Weighted clusters for the spin-1 XY model on a modulated honeycomb lattice, J = (1, 0.4, 0.8, 1), Δ = 0

Spins 1 sit on an infinite honeycomb lattice with a periodic pattern of couplings. Its 2D cell has four sites (A, B, C, D), and B(1,0) is B shifted by (1,0) cells. Each cell's six bonds form four symmetry classes:
class 1, J₁ = 1: A–B, A–B(1,0) (making chains)
class 2, J₂ = 0.4: A–C (making dimers)
class 3, J₃ = 0.8: C–D, C–D(1,0) (making chains)
class 4, J₄ = 1: B–D(0,1) (making dimers)
H = Σ J (SˣᵢSˣⱼ + SʸᵢSʸⱼ + Δ SᶻᵢSᶻⱼ) counts each bond once, with Δ = 0 and ħ = 1. Bound the ground-state energy per site, e.

Bounds are rounded outwards (lower ones down, upper ones up), and the levels in the term-by-term sum down. Gaps and percentages come from the printed numbers.

Let t₁, t₂, t₃, t₄ be the means of ⟨SˣSˣ + SʸSʸ⟩ over each class and z₁, z₂, z₃, z₄ those of ⟨SᶻSᶻ⟩ over each class. Then e = 0.5 t₁ + 0.1 t₂ + 0.4 t₃ + 0.25 t₄. One bond splits by its total Sᶻ, with levels ±√2, 0, −1, 1, 0 in classes 1 and 4; ±√0.32, 0, −0.4, 0.4, 0 in class 2; ±√1.28, 0, −0.8, 0.8, 0 in class 3. Term by term, e ≥ −(3/4) × 1.4143 − (1/4) × 0.5657 − (1/2) × 1.1314 > −1.7679.

Any state bounds e from above. These repeat a unit along the given cell vectors, perhaps with commuting or disjoint gates on top, so that interval arithmetic can evaluate them on the infinite lattice.
optimized unit | repeated by | e ≤
four unentangled spins | (1,0) (0,1) | −1.25 + 10⁻⁶
four spins with 6 commuting gates exp(−iθSᶻSᶻ), one a bond, in local axes | (1,0) (0,1) | −1.3136
two 10-site clusters | (5,0) (0,1) | −1.3113
two 10-site clusters joined by five 3-site and one 2-site gate | (5,0) (0,1) | −1.3255

For Anderson's cluster bound, spread one cell's total couplings, 2 for t₁, 0.4 for t₂, 1.6 for t₃, 1 for t₄, 0 for z₁, 0 for z₂, 0 for z₃ and 0 for z₄, over the matching terms in a cluster, to make an operator W. Averaged over its symmetry copies, ⟨W⟩ = 4e in the ground state, so e ≥ λ/4 for its lowest eigenvalue λ. The weights can be tuned, and other terms added with weights that cancel over equivalent places, since neither changes that average. These are four of 24 clusters tried with tuned weights, each the best trade-off of bound and simplicity in its size range, except III, picked as a weaker contrast:
I, a class-1 bond with three of its four neighbours and one further site: A, B, C, A(−1,0), D(0,1), C(0,1)
II, A with its three neighbours and three further sites: A, C, B, B(1,0), D(0,1), D(1,1), C(0,1)
III, B with two of its three neighbours and four further sites: B, A, A(−1,0), C, C(−1,0), D, B(0,−1)
IV, A with its three neighbours and five further sites: A, C, B, B(1,0), D(0,1), D(1,1), C(0,1), C(1,1), C(−1,1)

The table has certified lower bounds on e, with the number of free weights in brackets. The gap is from a row's best bound to the best trial state's energy, relative to that energy's magnitude, 1.3255.
cluster | sites | bonds by class | equal weights | tuned weights | added one- and two-site terms | added three-site terms | gap | seconds
I | 6 | 2+1+1+1 | −1.4388 | −1.4358 (2) | −1.4349 (8) | −1.4349 (19) | 8.3% | 0.7
II | 7 | 2+1+2+2 | −1.4062 | none free | −1.4046 (1) | none free | 6.0% | 0.5
III | 7 | 2+2+2+1 | −1.4280 | none free | −1.4270 (1) | none free | 7.7% | 0.5
IV | 9 | 2+1+4+2 | −1.3828 | −1.3799 (2) | −1.3796 (8) | not run | 4.1% | 13
On IV, tuned weights close 5.1% of the gap from −1.3828 and added one- and two-site terms 0.52%.

Number the sites of IV from 1 to 9. Each row's terms share its weight evenly.
for | terms | equal weight | mean in a ground state of that W | tuned weight
t₁ | 1–3, 1–4 | 2 | −1.132 | 2
t₂ | 1–2 | 0.4 | −1.063 | 0.4
t₃ | 5–7, 6–7 | 0.8 | −1.085 | 1.3
t₃ | 5–9, 6–8 | 0.8 | −1.155 | 0.3
t₄ | 3–5, 4–6 | 1 | −1.050 | 1
z₁ | 1–3, 1–4 | 0 | −0.172 | 0
z₂ | 1–2 | 0 | −0.098 | 0
z₃ | 5–7, 6–7 | 0 | −0.127 | −0.3
z₃ | 5–9, 6–8 | 0 | −0.175 | 0.3
z₄ | 3–5, 4–6 | 0 | −0.115 | 0
Equal weights let t₃ be −1.155 on 5–9 but −1.085 on the equivalent 5–7. Tuning gives these two terms the weights 0.15 and 0.65, and both means become −1.107 in a mixture of the tuned W's lowest states. For total Sᶻ = 0, 1, 2, 3, 4, W's lowest levels are −5.5193, −5.4935, −5.4074, −5.2303, −4.9122, and no other sector goes below the least of them. With these rounded weights, interval Cholesky factorization proves W ≥ −5.5193, so e ≥ −1.3799.

The best lower bound is the table's entry for IV with added one- and two-site terms, whose certificate isn't printed. So −1.3796 ≤ e ≤ −1.3255, which is 0.0755 to 0.1296 below the unentangled state's −1.25. Quantum Monte Carlo on 960 sites at temperature 1/20 gives an uncertified −1.3310 ± 0.0005, 90% of the way from the lower bound to the upper.
uncertified mean | optimum of cluster IV | best trial state | difference × coefficient in e
t₁ | −1.1331 | −1.0751 | 0.0290
t₂ | −1.0580 | −0.9394 | 0.0119
t₃ | −1.1051 | −1.0694 | 0.0143
t₄ | −1.0607 | −1.0652 | −0.0011
z₁ | −0.1723 | −0.1168 | 0.0000
z₂ | −0.1001 | −0.0209 | 0.0000
z₃ | −0.1383 | −0.1090 | 0.0000
z₄ | −0.1186 | −0.1105 | 0.0000
The last column adds up to 0.0541, which is cluster IV's gap.

Reusing cluster II, without added terms, at other values of Δ gives these bounds, beside some of its uncertified means:
Δ | e ≥ | z₁ | z₂ | z₃ | z₄
−0.6 | −1.2990 | −0.12 | −0.10 | −0.14 | −0.09
−0.4 | −1.3304 | −0.14 | −0.10 | −0.16 | −0.10
−0.2 | −1.3660 | −0.15 | −0.11 | −0.18 | −0.12
0.2 | −1.4514 | −0.20 | −0.11 | −0.23 | −0.15
0.4 | −1.5025 | −0.22 | −0.11 | −0.26 | −0.18
0.8 | −1.6303 | −0.31 | −0.10 | −0.36 | −0.28
Used as a trial state at another Δ, the original ground state has energy e + (0.5 z₁ + 0.1 z₂ + 0.4 z₃ + 0.25 z₄)(Δ), which can't be below that row's bound. Since e ≤ −1.3255, Δ = 0.8 gives 0.5 z₁ + 0.1 z₂ + 0.4 z₃ + 0.25 z₄ ≥ (−1.6303 + 1.3255)/0.8 ≥ −0.381 and Δ = −0.6 gives 0.5 z₁ + 0.1 z₂ + 0.4 z₃ + 0.25 z₄ ≤ (−1.2990 + 1.3255)/(−0.6) ≤ −0.044.